Cutting a C₂₂H₁₆ hydrocarbon with four hexagons into fragments: lower bounds in the Hubbard model

The molecule is C₂₂H₁₆, with the SMILES C=Cc1ccc2ccc3c4ccccc4c(C=C)cc3c2c1. Its 22 carbons, numbered in that order, have one π orbital each, and the 25 bonds are 1–2–…–18, 19–20–21–22, 3–22, 6–21, 9–20, 10–15 and 16–19. The Hamiltonian is H = −t Σ hᵢⱼ + U Σ nᵢ↑nᵢ↓, where hᵢⱼ = Σσ (c†ᵢσ cⱼσ + h.c.) hops along a bond. Here t = 1 and U = 4, so energies are in units of t.

We bound E₀, the lowest energy of this finite lattice model with 22 π electrons, using interacting pieces of at most six atoms.

Bounds are rounded outwards (lower ones down, upper ones up, after a tiny safety margin that can shift even round values), unless marked “about”. Gaps and percentages come from the printed numbers.

From above, the best determinant found, which breaks spin symmetry with |n↑ − n↓| up to 0.87, gives −11.513 and a matrix-product state of bond dimension 300 gives E₀ ≤ −14.122, with a hopping energy of −24.2. For a lower bound, put xᵢ = nᵢ − 1 and qᵢ = xᵢ²/2. Since Σxᵢ = 0, the on-site terms equal 4Σqᵢ. If H is cut into pieces, E₀ is at least the sum of their lowest eigenvalues, each taken over all electron numbers N and spins S (Anderson's bound).

Start with the bonds. Each term is shared equally among those of the 25 pieces that contain it. Like pieces share a row.

piece | how many | N, S | energy ≥
−h₁₂ + 4q₁ + 2q₂ | 2 | 2, 0 | −1.00001
−h₂₃ + 2q₂ + (4/3)q₃ | 12 | 2, 0 | −1.33334
−h₄₅ + 2(q₄ + q₅) | 5 | 2, 0 | −1.23607
−h₆,₂₁ + (4/3)(q₆ + q₂₁) | 6 | 2, 0 | −1.44152

So E₀ ≥ −2×1.00001 − 12×1.33334 − 5×1.23607 − 6×1.44152 = −32.82957. The pieces' ground states disagree: ⟨q₂⟩ is 0.100 in {1, 2} but 0.154 in {2, 3} (the trial state has 0.098). Moving a little of a term to the piece where it contributes the higher energy raises the sum.

The next table tunes the shares, then adds a free-electron piece that spans the whole graph (its minimum is −Σ|one-electron levels|), and then lets overlapping pieces trade terms Sᵢ·Sⱼ, xᵢxⱼ and longer hops that cancel in the sum. A piece that lies inside a larger one is dropped. A linking piece is a bond that those rings miss, with its neighbours if that makes at most six.

pieces | how many | atoms in each | equal | tuned | free piece | trades | gap/hopping energy | seconds
bonds | 25 | 2 | −32.83 | −32.63 | −24.49 | −24.49 | 43% | 6.0
stars (an atom and its neighbours) | 20 | 3–4 | −19.52 | −16.96 | −16.96 | −16.90 | 11% | 8.3
connected triples | 36 | 3 | −21.85 | −19.69 | −19.21 | −19.16 | 21% | 18
hexagons with linking pieces | 6 | 5–6 | −18.15 | −17.60 | −17.32 | −17.13 | 12% | 14
connected sets of four | 61 | 4 | −21.58 | −16.71 | −16.71 | −16.17 | 8.5% | 130
bonds with all their neighbours | 23 | 4–6 | −19.25 | −16.23 | −16.23 | −15.63 | 6.2% | 94

For the bonds with all their neighbours, the three steps remove 59%, 0% and 12% of the equal shares' gap. The stars end above the hexagons with linking pieces, although the latter have up to six atoms. Without the free piece, the tuned bonds do worse than simply dropping U, which gives about −30.07.

Here is a whole certificate on the hexagons with linking pieces, with the shares from the column “free piece” rounded. A piece's slack is its mean in the trial state less its bound.

piece | copies | N, S | energy ≥ | slack
−(h₁₂ + h₂₃) − 0.5h₃₄ − 0.4h₃,₂₂ + 4(q₁ + q₂) + 3.2q₃ + 0.5q₄ − 0.1q₂₂ | 1 | 4, 0 or 6, 0 | −1.851 | 0.132
−0.5h₃₄ − 0.6h₃,₂₂ − h₄₅ − 0.9h₅₆ − 0.3h₆,₂₁ − 0.7h₂₁,₂₂ + 0.8q₃ + 3.5q₄ + 4q₅ + 2q₆ + 1.9q₂₁ + 4.1q₂₂ | 1 | 6, 0 | −2.514 | 0.421
−0.9h₆₇ − 0.5(h₆,₂₁ + h₂₀,₂₁) − h₇₈ − 0.8h₈₉ − 0.3h₉,₂₀ + 2(q₆ + q₉) + 4(q₇ + q₈) + 1.7q₂₀ + 2.1q₂₁ | 1 | 6, 0 | −2.547 | 0.675
−0.5h₉,₁₀ − 0.4h₉,₂₀ − 0.3h₁₀,₁₅ − 0.2h₁₅,₁₆ − 0.6h₁₆,₁₉ − 0.8h₁₉,₂₀ + 2(q₉ + q₁₀) + 0.8q₁₅ + 0.3q₁₆ + 4.1q₁₉ + 2.3q₂₀ | 1 | 6, 0 | −1.744 | 0.579
−0.8h₁₀,₁₁ − 0.4h₁₀,₁₅ − (h₁₁,₁₂ + h₁₂,₁₃ + h₁₃,₁₄) − 0.9h₁₄,₁₅ + 2q₁₀ + 4(q₁₁ + q₁₂ + q₁₃ + q₁₄) + 2.2q₁₅ | 1 | 6, 0 | −3.190 | 0.339
−0.6h₁₅,₁₆ − (h₁₆,₁₇ + h₁₇,₁₈) − 0.4h₁₆,₁₉ + q₁₅ + 3.7q₁₆ + 4(q₁₇ + q₁₈) − 0.1q₁₉ | 1 | 4, 0 or 6, 0 | −1.855 | 0.231
−0.1(h₅₆ + h₆₇ + h₁₄,₁₅) − 0.2(h₆,₂₁ + h₈₉ + h₁₀,₁₁ + h₁₅,₁₆ + h₁₉,₂₀) − 0.5(h₉,₁₀ + h₂₀,₂₁) − 0.3(h₉,₂₀ + h₁₀,₁₅ + h₂₁,₂₂) | 1 | free | −3.725 | 0.927

So E₀ ≥ −1.851 − 2.514 − 2.547 − 1.744 − 3.190 − 1.855 − 3.725 = −17.426. The slacks add up to 3.304, which is this certificate's gap, and 28% of that lies in the free piece. The best entry in the table of all the cuts gives −15.63 ≤ E₀ ≤ −14.122.